Classical Heisenberg spins on the two-sublattice honeycomb lattice, with J₁, J₂, J₂′ and J₃

The infinite two-sublattice honeycomb lattice consists of the integer points (x, y) with x − y ≡ 1 (type A) or 2 (type B) mod 3, with metric R² = x² + xy + y². Each site has a classical unit vector S in three dimensions, and H = Σ J Sᵢ·Sⱼ, counting each pair once, with couplings labelled by symmetry class.

class | R² | example | pairs per site
1 | 1 | (1,0) to (0,1), A–B | 3/2
2 | 3 | (1,0) to (0,2), A–A | 3/2
2′ | 3 | (2,0) to (0,1), B–B | 3/2
3 | 4 | (1,0) to (−1,0), A–B | 3/2

Bound the ground-state energy per site, E₀, for (J₁, J₂, J₂′, J₃) = (−20, 16, 21, −4), (−8, −3, 2, 1), (−10, 3, 2, 1) and (10, 3, −1, −2).

Decimal bounds are rounded outwards (lower ones down, upper ones up). Gaps come from the printed bounds.

The Luttinger–Tisza method relaxes |S| = 1 on every site to ⟨|S|²⟩ = 1 on average. The energy is then a quadratic form in Fourier modes, so E₀ ≥ min λ(k), where λ is the lowest eigenvalue of Λ = ½ Σ J e^(ik·r), summed over the separations r from one sublattice to another. Here k·r = ux + vy, and the sublattices are those of (1,0) and (0,1). The nonzero upper entries are
Λ₁₁ = J₂(cos(2u−v) + cos(u+v) + cos(u−2v))
Λ₁₂ = (1/2)J₁(e^(iu) + e^(−iv) + e^(i(−u+v))) + (1/2)J₃(e^(i(2u−2v)) + e^(2iv) + e^(−2iu))
Λ₂₂ = J₂′(cos(2u−v) + cos(u+v) + cos(u−2v))

Symmetric points of the zone, with some exact eigenvalues, are:
k₁ = (0°, 0°)
k₂ = (120°, 0°): −3J₂′/2, −3J₂/2
k₃ = (120°, 60°)

For (−20, 16, 21, −4), in terms of each class's mean C = ⟨Sᵢ·Sⱼ⟩, the energy per site is E = −30C₁ + 24C₂ + (63/2)C₂′ − 6C₃ ≥ −183/2. A squared sum of the spins a, b, c, … of a cluster is never negative, and averaging it over the cluster's symmetry images constrains these means. Brackets give the classes of its pairs. Elaborate squares can do better than simple ones, but are listed only where they match the best bound from λ.
On the centred triangle a (1,0), b (−1,1), c (0,1), d (0,2) [ac, bc, cd in class 1; ab, ad, bd in 2], ⟨|a + b − c + d|²⟩ = 4 − 6C₁ + 6C₂, so L₁ = 2 − 3C₁ + 3C₂ ≥ 0.
On the equilateral triangle a (1,−1), b (2,0), c (0,1) [all pairs in class 2′], ⟨|a + b + c|²⟩ = 3 + 6C₂′, so L₂ = 1 + 2C₂′ ≥ 0.
On the regular hexagon a (1,0), b (2,0), c (0,1), d (2,1), e (0,2), f (1,2) [ab, ac, bd, ce, df, ef in 1; ad, ae, de in 2; bc, bf, cf in 2′; af, be, cd in 3], ⟨|a − b − c + d + e − f|²⟩ = 6 − 12C₁ + 6C₂ + 6C₂′ − 6C₃, so L₃ = 1 − 2C₁ + C₂ + C₂′ − C₃ ≥ 0. So E + 123/4 = 6L₁ + (51/4)L₂ + 6L₃ ≥ 0.
In floating point, λ = 18.7270, −63/2, −23.2170 at the symmetric points. The least found is −63/2, at k₂. That is weaker than the bound so far. The eigenvector at (120°, 0°) would need |S|² = (0, 2) on the sublattices.
Lyons and Kaplan fix ⟨|S|²⟩ on each type of site, so a shift of Λ’s diagonal that sums to zero costs unit spins nothing. Adding −46/13 on A and 46/13 on B lifts the least λ to −28.9914, at k = (107°, 0°). A grid of N steps along each reciprocal period misses at most B(2π/N)²/8, where B sums bounds on Λ's second derivatives in those phases. With B = 108, the grid N = 8192 (refined only where needed, in interval arithmetic) has the least λ = −28.99138, and so proves E₀ ≥ −28.9914.
Coplanar spins at azimuth k·r + φ on the site at r (one φ for each sublattice), with k = (107°, 0°), φ = (0°, 0°), all at polar angle 90° (as whenever none is given), have C = (0.13842, −0.47126, −0.47126, −0.21936) and E ≤ −28.9913. So −28.9914 ≤ E₀ ≤ −28.9913. Relative to the size of the upper bound, the gaps were 216% (bonds), 6.1% (squares) and 0.00034% (Lyons–Kaplan, all from the grid and rounding).

For (−8, −3, 2, 1), E = −12C₁ − (9/2)C₂ + 3C₂′ + (3/2)C₃ ≥ −21.
On (0,−1), (1,0), (0,1) [bc in 1; ab in 2; ac in 3], ⟨|2b − a − c|²⟩ = 6 − 4C₁ − 4C₂ + 2C₃, so L₄ = 3 − 2C₁ − 2C₂ + C₃ ≥ 0.
On the centred triangle a (1,−1), b (1,0), c (2,0), d (0,1) [ab, bc, bd in 1; ac, ad, cd in 2′], ⟨|3b − a − c − d|²⟩ = 12 − 18C₁ + 6C₂′, so L₅ = 2 − 3C₁ + C₂′ ≥ 0. So E + 12 = (3/2)L₄ + 3L₅ + (3/2)(1 − C₂) ≥ 0.
Here λ = −14.4035, −3, −5.5415 at the symmetric points. The least found is −14.4035, at k₁. That is weaker than the bound so far. The eigenvector at (0°, 0°) would need |S|² = (1.58, 0.42) on the sublattices.
Adding 15/2 on A and −15/2 on B lifts the least λ to −12, at k₁.
Collinear spins with k = (0°, 0°), φ = (0°, 0°) have C = (1, 1, 1, 1) and E = −12. So E₀ = −12. The gaps were 75% (bonds) and 0 (squares).

For (−10, 3, 2, 1), E = −15C₁ + (9/2)C₂ + 3C₂′ + (3/2)C₃ ≥ −24.
On the sites of L₁, L₆ = ⟨|a + b − 2c + d|²⟩ = 7 − 12C₁ + 6C₂ ≥ 0.
On the sites of L₅, ⟨|a − b + c + d|²⟩ = 4 − 6C₁ + 6C₂′, so L₇ = 2 − 3C₁ + 3C₂′ ≥ 0.
On the rectangle a (0,−1), b (−1,0), c (1,0), d (0,1) [ab, cd in 1; ac in 2; bd in 2′; ad, bc in 3], ⟨|a − b − c + d|²⟩ = 4 − 4C₁ − 2C₂ − 2C₂′ + 4C₃, so L₈ = 2 − 2C₁ − C₂ − C₂′ + 2C₃ ≥ 0. So E + 39/4 = (1/4)L₁ + (3/4)L₆ + (5/4)L₇ + (3/4)L₈ ≥ 0.
Here λ = −6.0831, −9/2, −9.0192 at the symmetric points. The least found is −9.2087, at k = (45.4°, −45.4°). With B = 64/3, the grids N = 8, 64, 8192 have the least λ = −9.2084, −9.2084, −9.2087, and so prove E₀ ≥ −10.9, −9.235, −9.2088.
Adding 4/19 on A and −4/19 on B lifts the least λ to −9.2058, at k = (45.2°, −45.2°). With B = 64/3, the grid N = 8192 has the least λ = −9.2058, and so proves E₀ ≥ −9.2059.
Coplanar spins with k = (45.2°, −45.2°), φ = (0°, −22.4°) have C = (0.485404, −0.142982, −0.142982, −0.568269) and E ≤ −9.2058. So −9.2059 ≤ E₀ ≤ −9.2058. The gaps were 161% (bonds), 5.9% (squares), 0.033% (Luttinger–Tisza) and 0.0011% (Lyons–Kaplan, all from the grid and rounding).

For (10, 3, −1, −2), E = 15C₁ + (9/2)C₂ − (3/2)C₂′ − 3C₃ ≥ −24.
On the sites of L₁, L₉ = ⟨|a + b + 2c + d|²⟩ = 7 + 12C₁ + 6C₂ ≥ 0.
On the sites of L₈, ⟨|a + b − c − d|²⟩ = 4 + 4C₁ − 2C₂ − 2C₂′ − 4C₃, so L₁₀ = 2 + 2C₁ − C₂ − C₂′ − 2C₃ ≥ 0. So E + 10 = L₉ + (3/2)L₁₀ ≥ 0.
Here λ = −10.4164, −9/2, −9.2462 at the symmetric points. The least found is −10.4164, at k₁. That is weaker than the bound so far. The eigenvector at (0°, 0°) would need |S|² = (0.55, 1.45) on the sublattices.
Adding −29/18 on A and 29/18 on B lifts the least λ to −9.7774, at k₁. With B = 24, the grid N = 2048 has the least λ = −9.7774, and so proves E₀ ≥ −9.7775, in 3 s.
Coplanar spins with k = (−31.9°, 31.9°), φ = (0°, −170.2°) have C = (−0.7118, 0.2671, 0.2671, −0.0328) and E ≤ −9.7773. So −9.7775 ≤ E₀ ≤ −9.7773. The gaps were 145% (bonds), 2.3% (squares) and 0.0020% (Lyons–Kaplan, all from the grid and rounding).